Cutting planes from counting electrons and coupling spins: 9 electrons in 7 orbitals of the radical anion of acrylonitrile with its C3–N bond stretched to 2.45 Å

C₃H₃N⁻, the radical anion of acrylonitrile (SMILES C=CC#N, with its heavy atoms numbered from the left), with its C3–N bond stretched from 1.18 to 2.45 Å. Bond lengths in Å: C1–C2 1.41; C2–C3 1.36. We keep 9 electrons in 7 atom-centred combinations of ROHF/6-31G* orbitals of the doublet, and freeze the other 20. They are 1 = sp(C3), 2 = p(C1), 3 = p(C2), 4 = p(C3), 5 = p(N), 6 = p′(N), 7 = p′(C3).

H = Σ h_pq E_pq + ½ Σ (pq|rs)(E_pq E_rs − δ_qr E_ps), where E_pq = a_p†a_q + b_p†b_q, and a and b annihilate up and down electrons. Our bounds are for this finite model, defined by these rounded integrals, with h_pq = h_qp, (pq|rs) = (qp|rs) = (rs|pq) and all others zero. All energies are in millihartree.
h11 = −2886, h22 = −1597, h33 = −2008, h44 = −2540, h55 = −2603, h66 = −2595, h77 = −2538, h16 = 2, h17 = −6, h23 = −113, h24 = −7, h25 = 2, h27 = 3, h34 = −107, h35 = −2, h37 = 1, h45 = 1, h67 = 27
(11|11) = 643, (11|22) = 179, (11|33) = 278, (11|44) = 549, (11|55) = 249, (11|66) = 250, (11|77) = 555, (22|22) = 570, (22|33) = 312, (22|44) = 201, (22|55) = 108, (22|66) = 109, (22|77) = 204, (33|33) = 616, (33|44) = 335, (33|55) = 137, (33|66) = 138, (33|77) = 326, (44|44) = 605, (44|55) = 205, (44|66) = 206, (44|77) = 540, (55|55) = 631, (55|66) = 564, (55|77) = 207, (66|66) = 622, (66|77) = 210, (77|77) = 599
(13|13) = 3, (14|14) = 88, (15|15) = 1, (16|16) = 1, (17|17) = 93, (23|23) = 5, (24|24) = 1, (34|34) = 7, (37|37) = 2, (45|45) = 1, (47|47) = 31, (56|56) = 31, (67|67) = 2
(11|16) = −1, (11|23) = −4, (11|24) = 7, (11|25) = −1, (11|34) = −17, (11|45) = −4, (11|67) = −12, (22|14) = 1, (22|17) = 10, (22|23) = −1, (22|24) = 5, (22|26) = −1, (22|27) = −1, (22|34) = −5, (22|35) = 1, (22|45) = −2, (22|67) = −2, (33|13) = 1, (33|14) = −1, (33|17) = −2, (33|23) = −3, (33|24) = 1, (33|25) = −1, (33|27) = 1, (33|34) = −12, (33|35) = 3, (33|45) = −5, (33|67) = −7, (44|17) = −1, (44|23) = −5, (44|24) = 7, (44|25) = −1, (44|34) = −8, (44|35) = 1, (44|45) = −9, (44|67) = −14, (55|17) = −1, (55|23) = −1, (55|24) = 1, (55|25) = −1, (55|34) = −3, (55|35) = 3, (55|45) = −2, (55|67) = −7, (66|17) = −1, (66|23) = −1, (66|24) = 1, (66|25) = −1, (66|34) = −3, (66|35) = 3, (66|45) = −1, (66|67) = −8, (77|17) = −2, (77|23) = −4, (77|24) = 6, (77|25) = −1, (77|34) = −9, (77|35) = 1, (77|45) = −7, (77|67) = −16
(12|14) = 2, (13|14) = −10, (14|15) = 1, (14|27) = 1, (14|47) = −1, (17|23) = 2, (17|24) = 1, (24|34) = −1, (34|67) = 1, (37|47) = −1, (45|67) = 1, (46|47) = −1, (47|56) = 1, (47|57) = −1

How far can a lower bound on the energy E of the lowest doublet be raised by linear inequalities that can be derived by hand, with no new matrix conditions? The variational 2-RDM (two-electron reduced density matrix) lower bound, or bootstrap, is a semidefinite program. Its unknowns are the one- and two-body moments (expectation values), and it minimizes ⟨H⟩ under conditions that the true state meets. The moments that it finds, the minimizer, need not be those of any state. They can be taken real, and averaged over spin rotations. For an open shell, averaging over rotations makes the program smaller but the bound weaker. We start with the sum rules ⟨N⟩ = 9, ⟨E_pq N⟩ = 9⟨E_pq⟩ and ⟨S²⟩ = ¾, and with ⟨O†O⟩ ≥ 0 for every O that removes two electrons (the P condition), adds two (Q) or moves one (G). At each step we try several further conditions, and keep the cheapest that gains at least three quarters as much as the best.

For orbital 1, say, n1 = E11, m1 = 2 − n1, q1 = n1 − 1, S1 is its spin, and z1, s1 and d1 project on zero, single and double occupation. A configuration lists the number of electrons in each orbital. The upper bound comes from a trial state, here the lowest doublet eigenvector, at −11984.828. Its main configurations, with their weights rounded down, are 2111220 38.0%, 2111211 14.5%, 2120220 11.0%, 2120211 6.8%, 2201220 5.1%, 2102220 4.1%. Numbers are computed in floating point unless they are called proved. Proved bounds are rounded outwards. Unproved energies and gains can be off by 1 in their last digit, as we round them so that they add up. Working uses the printed numbers, an expectation value given without working uses the unrounded moments, and a 0 may be a small number rounded.

Step 1. P, Q and G give −11998.806, which leaves a gap of 13.978. We show a few of the moments, rounded, in units of 10⁻³. We mostly pick ones that differ a lot from the trial state's, or that a test below depends on.
moment | meaning | trial state | minimizer
z1 | sp(C3) empty | 20 | 34
S1·S4 | spin correlation of sp(C3) and p(C3) | 0 | 10
S1·S7 | spin correlation of sp(C3) and p′(C3) | 0 | 6
S2·S3 | spin correlation of p(C1) and p(C2) | −220 | −268
S4·S7 | spin correlation of p(C3) and p′(C3) | 16 | 45
E32 | an electron from p(C1) to p(C2) | 550 | 565
E41² | a pair from sp(C3) to p(C3) | −52 | −108
Against the trial state, the minimizer changes the terms of H that move no electrons by −9.05. Among the others, it saves most on moving a pair from sp(C3) to p(C3) (−4.92), then an electron from p(C1) to p(C2) (−4.16), then a pair from sp(C3) to p′(C3) (−1.77).

To find the numbered tests, we scan thousands of simple inequalities at the minimizer, and pick a few that it breaks, favouring short ones with a large estimated gain.

(1) An odd number of electrons in p(C3) leaves a net spin. With Y = q4 and T = 2 S1 − S4, Y + 2Tz is odd, so its square is at least 1, and averaging over rotations gives 3Y² + 4T² ≥ 3.
⟨Y²⟩ = ⟨1 − s4⟩ = 1000 − 678 = 322
⟨T²⟩ = ⟨3 s1 + ¾ s4 − 4 S1·S4⟩ = 3(4) + ¾(678) − 4(10) = 480.5
⟨3Y² + 4T² − 3⟩ = 3(322) + 4(480.5) − 3000 = −112, which is impossible. The trial state gives 1.9.

(2) While sp(C3) holds one electron, the other orbitals have spin 0 or 1, to make ½ in all. Then S1·S = ½(S² + S1² − (S − S1)²) is ¾ or −¼. So S1·S ≤ ¾ s1.
⟨S1·S⟩ = ⟨¾ s1 + S1·S2 + S1·S3 + S1·S4 + S1·S5 + S1·S6 + S1·S7⟩ = ¾(4) + 3 + (−3) + 10 + 0 + 0 + 6 = 19
⟨¾ s1 − S1·S⟩ = ¾(4) − 19 = −16, which is impossible. The trial state gives 0.1.

(3) The spin of p(C3) can couple to sp(C3) only while that holds one electron, and S1·S4 is −¾ in a singlet and ¼ in a triplet. So S1·S4 ≤ ¼ s1.
⟨¼ s1 − S1·S4⟩ = ¼(4) − 10 = −9, which is impossible. The trial state gives 0.

A condition's cost is its number of Lagrange multipliers: one for an equation or inequality, and r(r + 1)/2 for each spin block with r rows, which makes 3724 for P, Q and G. Its gain is the rise in the bound when we add it and solve again.
condition | cost | gain
(1) alone | 1 | 0.729
(2) alone | 1 | 0.702
(3) alone | 1 | 1.031
(2) for every choice of orbitals | 7 | 0.702
(1) for every choice of orbitals | 42 | 0.729
(3) for every choice of orbitals | 42 | 1.615
We keep (3) for every choice of orbitals, and the gap falls to 12.363.

Step 2.
moment | meaning | trial state | minimizer
S2·S3 | spin correlation of p(C1) and p(C2) | −220 | −262
S2·S4 | spin correlation of p(C1) and p(C3) | 124 | 112
S2·S6 | spin correlation of p(C1) and p′(N) | −13 | −2
S4·S7 | spin correlation of p(C3) and p′(C3) | 16 | 42
E41² | a pair from sp(C3) to p(C3) | −52 | −94

(4) Let T = S6 + S7, the spin of p′(N) and p′(C3), and R = S − T. They must couple to spin ½, so T·S = ½(S² + T² − R²) is 0 if T² = 0, and otherwise has these ranges: T² = ¾, −¼ to ¾; T² = 2, −½ to 1. So T² − T·S ≥ 0.
⟨T·R⟩ = ⟨S1·S6 + S2·S6 + S3·S6 + S4·S6 + S5·S6 + S1·S7 + S2·S7 + S3·S7 + S4·S7 + S5·S7⟩ = 0 + (−2) + 7 + (−26) + 0 + 0 + 15 + (−8) + 42 + 1 = 29
With T·S = T² + T·R, ⟨T² − T·S⟩ = ⟨−T·R⟩ = −29, which is impossible. The trial state gives 3.5.

(5) An odd number of electrons in p(C1), p(C2), p(C3) and p(N) leaves a net spin. With Y = q2 + q3 + q4 − m5 and T = S2 + S3 + S4 + S5, Y + 2Tz is odd, so 3Y² + 4T² ≥ 3.
⟨Y²⟩ = ⟨3 + m5 − s2 − s3 − s4 + 2 z5 + 2 q2q3 + 2 q2q4 − 2 q2m5 + 2 q3q4 − 2 q3m5 − 2 q4m5⟩ = 3000 + 58 − 792 − 646 − 679 + 2(0) + 2(−124) + 2(−59) − 2(21) + 2(−229) − 2(6) − 2(25) = 13
⟨T²⟩ = ⟨¾ s2 + ¾ s3 + ¾ s4 + ¾ s5 + 2 S2·S3 + 2 S2·S4 + 2 S2·S5 + 2 S3·S4 + 2 S3·S5 + 2 S4·S5⟩ = ¾(792) + ¾(646) + ¾(679) + ¾(58) + 2(−262) + 2(112) + 2(5) + 2(−326) + 2(−5) + 2(−14) ≈ 651
⟨3Y² + 4T² − 3⟩ = 3(13) + 4(651) − 3000 = −357, which is impossible. The trial state gives 39.

A triangle inequality says that the probabilities of an occupation pattern on three spin orbitals and of its opposite have a nonnegative sum.
condition | cost | gain
(4) alone | 1 | 0.434
(5) alone | 1 | 1.200
(1) alone | 1 | 0.000
(4) for every choice of orbitals | 21 | 0.434
(1) for every choice of orbitals | 42 | 0.000
all triangle inequalities | 728 | 0.882
The last addition has cut the gain of (1) from 0.729 to 0.000. We keep (5) alone, and the gap falls to 11.163.

Step 3. The unit is now 10⁻⁴.
moment | meaning | trial state | minimizer
n7 | electrons in p′(C3) | 3328 | 4041
s3 | p(C2) singly occupied | 6184 | 6484
S2·S3 | spin correlation of p(C1) and p(C2) | −2200 | −2454
S4·S7 | spin correlation of p(C3) and p′(C3) | 156 | 462
E41² | a pair from sp(C3) to p(C3) | −516 | −954

(6) An odd number of electrons in p(C1), p(C2) and p(C3) leaves a net spin. With Y = q2 + q3 + q4 and T = S2 + S3 + S4, Y + 2Tz is odd, so 3Y² + 4T² ≥ 3.
⟨Y²⟩ = ⟨3 − s2 − s3 − s4 + 2 q2q3 + 2 q2q4 + 2 q3q4⟩ = 30000 − 7888 − 6484 − 6777 + 2(−1224) + 2(−664) + 2(−2249) = 577
⟨T²⟩ = ⟨¾ s2 + ¾ s3 + ¾ s4 + 2 S2·S3 + 2 S2·S4 + 2 S3·S4⟩ = ¾(7888) + ¾(6484) + ¾(6777) + 2(−2454) + 2(1187) + 2(−3277) ≈ 6774
⟨3Y² + 4T² − 3⟩ = 3(577) + 4(6774) − 30000 = −1173, which is impossible. The trial state gives 1343. Mixing in 1173/2516 ≈ 47% of the trial state would repair it, so alone it can close at most that much of the gap.

(7) X = q2 + q3 + q4, the electrons in p(C1), p(C2) and p(C3) less 3, takes integer values, so X² ≥ X.
⟨X⟩ = ⟨q2 + q3 + q4⟩ = 1298 + 1020 + (−1650) = 668
⟨X²⟩ = ⟨3 − s2 − s3 − s4 + 2 q2q3 + 2 q2q4 + 2 q3q4⟩ = 30000 − 7888 − 6484 − 6777 + 2(−1224) + 2(−664) + 2(−2249) = 577
⟨½X(X − 1)⟩ = ½(577) − ½(668) = −45.5, which is impossible. The trial state gives 35. So alone it can close at most 45.5/80.5 ≈ 57% of the gap.

condition | cost | gain
(6) alone | 1 | 0.218
(7) alone | 1 | 0.063
(6) and (7) | 2 | 0.222
(4) for every choice of orbitals | 21 | 0.000
(6) for every choice of orbitals | 35 | 0.218
(7) for every choice of orbitals | 35 | 0.063
all triangle inequalities | 728 | 0.285
We keep (6) alone, and the gap falls to 10.945.

Step 4.
moment | meaning | trial state | minimizer
m1n7 | holes in sp(C3) times electrons in p′(C3) | 715 | 984
m6n7 | holes in p′(N) times electrons in p′(C3) | 3006 | 3344
S2·S7 | spin correlation of p(C1) and p′(C3) | 121 | −46
S4·S7 | spin correlation of p(C3) and p′(C3) | 156 | 459
E41² | a pair from sp(C3) to p(C3) | −516 | −938
Against the trial state, the minimizer changes the terms of H that move no electrons by −7.95. Among the others, it saves most on moving a pair from sp(C3) to p(C3) (−3.71), then an electron from p(N) to p(C3) (−1.18).

(8) An odd number of electrons in sp(C3) and p′(N) leaves a net spin. With Y = m1 + m6 − 2 n7 + 1 and T = S1 + S6, Y + 2Tz is odd, so 3Y² + 4T² ≥ 3.
⟨Y²⟩ = ⟨1 + 3 m1 + 3 m6 + 2 z1 + 2 z6 + 8 d7 + 2 m1m6 − 4 m1n7 − 4 m6n7⟩ = 10000 + 3(554) + 3(3291) + 2(277) + 2(11) + 8(172) + 2(28) − 4(984) − 4(3344) = 6231
⟨T²⟩ = ⟨¾ s1 + ¾ s6 + 2 S1·S6⟩ = ¾(1) + ¾(3269) + 2(0) = 2452.5
⟨3Y² + 4T² − 3⟩ = 3(6231) + 4(2452.5) − 30000 = −1497, which is impossible. The trial state gives 590. So alone it can close at most 1497/2087 ≈ 72% of the gap.

condition | cost | gain
(8) alone | 1 | 0.125
(7) alone | 1 | 0.004
(8) for every choice of orbitals | 105 | 0.125
all triangle inequalities | 728 | 0.067
We keep (8) alone, and the gap falls to 10.820.

One more scan finds no promising inequality that differs much from the earlier tests, so we stop.

Erdahl's T1 condition is ⟨O†O + OO†⟩ ≥ 0 for any sum O of products of three annihilators. The three-body terms cancel. T2 is like T1, but for products of a creator followed by two annihilators. T2′ extends T2 by letting each of its two squares add its own single annihilators, on any of the same orbitals, to O.
These four additions cost 45, and close 23% of the gap. Leaving out each addition in turn would lose 1.252, 0.628, 0.285 and 0.125. For comparison, P, Q and G would leave 6.420 with all of T1 at a cost of 6958, or 0.913 with all of T2′ at a cost of 74781. On top of all of T2′, our inequalities would add next to nothing.

For the member of the multiplet with Sz = S, which S₊ annihilates, instead of the average over rotations, P, Q and G alone would cost 10675 and leave an energy gap of 6.973.

For the conditions that we kept, the Lagrange multipliers write H as a constant plus terms with nonnegative expectation values (a sum-of-squares certificate, too long to print). Rounding them and the trial state, checking in exact arithmetic and rounding the result outwards proves −11995.649 ≤ E ≤ −11984.828.
Evaluating the certificate in the trial state shows where the remaining gap is, rounded so as to add up: 0.848 in P, 1.910 in Q, 7.146 in G, 0.023 in (3) for every choice of orbitals, 0.229 in (5), 0.576 in (6) and 0.088 in (8).